Bounds from closed walks for the Hubbard model on a chain with hexagons and four sites per cell at n = 1

Spin-½ electrons move on an infinite one-dimensional lattice with sites A, B, C and D in each cell. Each cell's bonds, with the far end's cell offset in brackets, are of four types:
  α: A–B
  β: B–D, C–A(1)
  γ: C–D
  δ: D–C(1)
Coordination numbers are 2 for A and B, and 3 for C and D.

  H = −Σ_bonds t T_ij + Σ_sites U d_i,

with T_ij = Σ_σ (c†_iσ c_jσ + h.c.), n_i = n_i↑ + n_i↓ and d_i = n_i↑ n_i↓. Here t = 1 and U = 8. There is n = 1 electron per site, and e is the ground-state energy per site. What do closed walks prove about e and ⟨d⟩?

Bounds are rounded outwards (lower ones down, upper ones up). Gaps come from the printed bounds, as does the percentage after “at least”, which is rounded down.

The Langer–Mattis bound. The lattice is bipartite, with A and D on one side and B and C on the other, so averaging over particle–hole conjugation makes every ⟨n_iσ⟩ = ½. Then b_iσ = (2n_i,−σ − 1)c_iσ has {b, b†} = 1 and ⟨{c, b†}⟩ = 0, so c and b obey Pauli's principle as two orbitals would. Since d = (c†b + b†c)/4 + n_σ/2, H is quadratic in them apart from U/4 per site, and a level ε of the hopping matrix gives the block [[ε, 1], [1, 0]] for each spin. Filling the negative levels gives
  e ≥ 2 − avg √(ε² + 4),
where avg is the mean over that matrix's spectrum. The Fermi sea in a staggered magnetic field ±Δ has ⟨d_i⟩ = ¼ − m_i², m_i being its staggered shift of ⟨n_i↑⟩. With |U|m² ≥ 2Δm − Δ²/|U|,
  e ≤ 2 + Δ²/8 − avg √(ε² + Δ²).

At wave number k the levels solve ε⁴ − (5 + 2 cos k)ε² + 3 − 2 cos 2k = 0. Let w count the walks of j steps to each site. Then Σw², averaged over the start, is M_2j = avg ε^2j.
  From A (and likewise B), by j:
    1: 1 on C(−1), B. Σw² = 2.
    2: 2 on A; 1 on D(−2), D(−1), D. Σw² = 7.
    3: 4 on C(−1); 3 on B; 2 on C; 1 on B(−2), C(−2), B(−1), C(1). Σw² = 33.
    4: 7 on D(−1), A; 6 on D(−2), D; 2 on A(−1), A(1); 1 on D(−3), A(−2), D(1), A(2). Σw² = 182.
    5: 20 on C(−1); 15 on C; 13 on B; 9 on C(−2), B(−1); 8 on C(1); 7 on B(−2); 3 on B(1); 2 on C(−3); 1 on B(−3), B(2), C(2). Σw² = 1085.
    6: 44 on D(−1); 36 on D(−2), D; 33 on A; 18 on A(−1), A(1); 12 on D(−3), D(1); 9 on A(−2), A(2); 2 on D(−4), D(2); 1 on A(−3), A(3). Σw² = 6725.
  From C (and likewise D), by j:
    1: 1 on D(−1), D, A(1). Σw² = 3.
    2: 3 on C; 1 on B(−1), C(−1), B, B(1), C(1). Σw² = 14.
    3: 5 on D(−1), D; 4 on A(1); 2 on A, D(1); 1 on D(−2), A(−1), A(2). Σw² = 77.
    4: 14 on C; 8 on C(−1), C(1); 7 on B; 6 on B(−1), B(1); 2 on C(−2), C(2); 1 on B(−2), B(2). Σw² = 455.
    5: 29 on D; 28 on D(−1); 20 on A(1); 16 on D(1); 15 on A; 11 on D(−2); 9 on A(2); 8 on A(−1); 3 on D(2); 2 on D(−3), A(3); 1 on A(−2). Σw² = 2790.
    6: 77 on C; 54 on C(−1), C(1); 44 on B; 36 on B(−1), B(1); 21 on C(−2), C(2); 12 on B(−2), B(2); 3 on C(−3), C(3); 2 on B(−3), B(3). Σw² = 17485.
So M_2 = (2 × 2 + 2 × 3)/4 = 2.5, M_4 = (2 × 7 + 2 × 14)/4 = 10.5, M_6 = (2 × 33 + 2 × 77)/4 = 55, M_8 = (2 × 182 + 2 × 455)/4 = 318.5, M_10 = 1937.5 and M_12 = 12105.

In x = ε², the square root has negative even derivatives and positive odd ones. So Gauss's quadrature overestimates its mean, and Radau's, with an extra node at x = 0, underestimates it.
  One Gauss node, at M_2: e ≥ 2 − √(2.5 + 4) ≥ −0.5496.
  One Radau node, at M_4/M_2 = 4.2 with weight M_2²/M_4 = 25/42, and Δ = 3.7: 2 + 1.71125 − (17/42) × 3.7 − (25/42)√(4.2 + 13.69) gives e ≤ −0.3040.
More nodes are zeros of the orthogonal polynomials P_(j+1) = εP_j − a_j P_(j−1), with a_j = 2.5, 1.7, 218/85, 2340/1853, 46495/25506, 916363/639990. Each sum is of weight × square root, and its bound is certified from unrounded values.
  Gauss, to M_6: 17x² − 115x + 109 = 0 at 1.13991 and 5.62480; 0.69674 × 2.26714 + 0.30326 × 3.10239 ≈ 2.52044, so e ≥ −0.5205.
  Radau, to M_8, Δ = 3.7: 109x² − 875x + 1277 = 0 at 1.91741 and 6.11011; 0.18324 × 3.70000 + 0.59401 × 3.95062 + 0.22275 × 4.44973 ≈ 4.01587, so e ≤ −0.3046.
  Gauss, to M_10: 234x³ − 2305x² + 5627x − 2735 = 0 at 0.64559, 2.84806 and 6.35678; 0.44459 × 2.15536 + 0.37553 × 2.61688 + 0.17988 × 3.21820 ≈ 2.51986, so e ≥ −0.5199.
  Radau, to M_12, Δ = 3.7: 2735x³ − 30857x² + 97205x − 77846 = 0 at 1.22639, 3.58869 and 6.46719; 0.10800 × 3.70000 + 0.48969 × 3.86217 + 0.24401 × 4.15676 + 0.15830 × 4.48968 ≈ 4.01587, so e ≤ −0.3046.
Walks of 16, 24 or 32 steps give −0.5199 ≤ e ≤ −0.3046, in <0.1 s. By Radau's rule the lower formula is at most −0.5198.

Anderson's bound instead spreads one cell of H − μN over equivalent terms of an operator h on the sites C0 A1 B1 C1 D1 C2, numbered from 1, and takes its lowest level over all particle numbers. Sites are named by position, so B1 is site B of cell 1. The best weights, at μ = 4, round to
  h = −T_23 − 0.38 T_12 − 1.62 T_35 − T_45 − T_56 + 5.36 d_2 + 10.64 d_3 − 0.07 d_1 + 0.62 d_4 + 14.83 d_5 + 0.62 d_6 − 2.68 n_2 − 5.32 n_3 + 0.04 n_1 − 0.31 n_4 − 7.42 n_5 − 0.31 n_6.
With 0, 1, 2, … electrons the lowest levels are about 0.00, −8.53, −14.14, −16.75, −17.54, −17.752, −17.750, −17.743, −17.53, −16.74, −14.13, −8.52, 0.00. The proved minimum gives e ≥ [−17.7524 + 4 × 4]/4 = −0.4381. A separate certificate, not shown, has less rounded coefficients, and its own minimum over all particle numbers gives −0.4376.
Below, U varies, and the best bounds' gap is relative to |upper bound|.
U | Langer–Mattis | cluster | upper bound | gap
2 | −1.0412 | −1.0690 | −0.9364 | 11%
4 | −0.7944 | −0.7662 | −0.5700 | 34%
8 | −0.5199 | −0.4376 | −0.3046 | 44%
16 | −0.2948 | −0.2203 | −0.1551 | 42%
32 | −0.1538 | −0.1084 | −0.0779 | 39%
The cluster is better at U = 4, 8, 16 and 32. At large U the two formulas tend to −5/|U| and −2.5/|U|.

At U = 8, a matrix-product state of bond dimension 100 improves the upper bound to −0.3847, so at least 37% of the gap between the two 32-step bounds lies on the upper side. Thus −0.4376 ≤ e ≤ −0.3847. The lower bound comes from the separate certificate for the cluster. Since e is concave in U with slope ⟨d⟩, the chord to U = 16 gives ⟨d⟩ ≥ (−0.2203 + 0.3847)/8 ≥ 0.020, and that to U = 4 gives ⟨d⟩ ≤ (−0.3847 + 0.7662)/4 ≤ 0.096. Uncertified, the lower formula's slope is 0.047, and the best trial state has 0.044.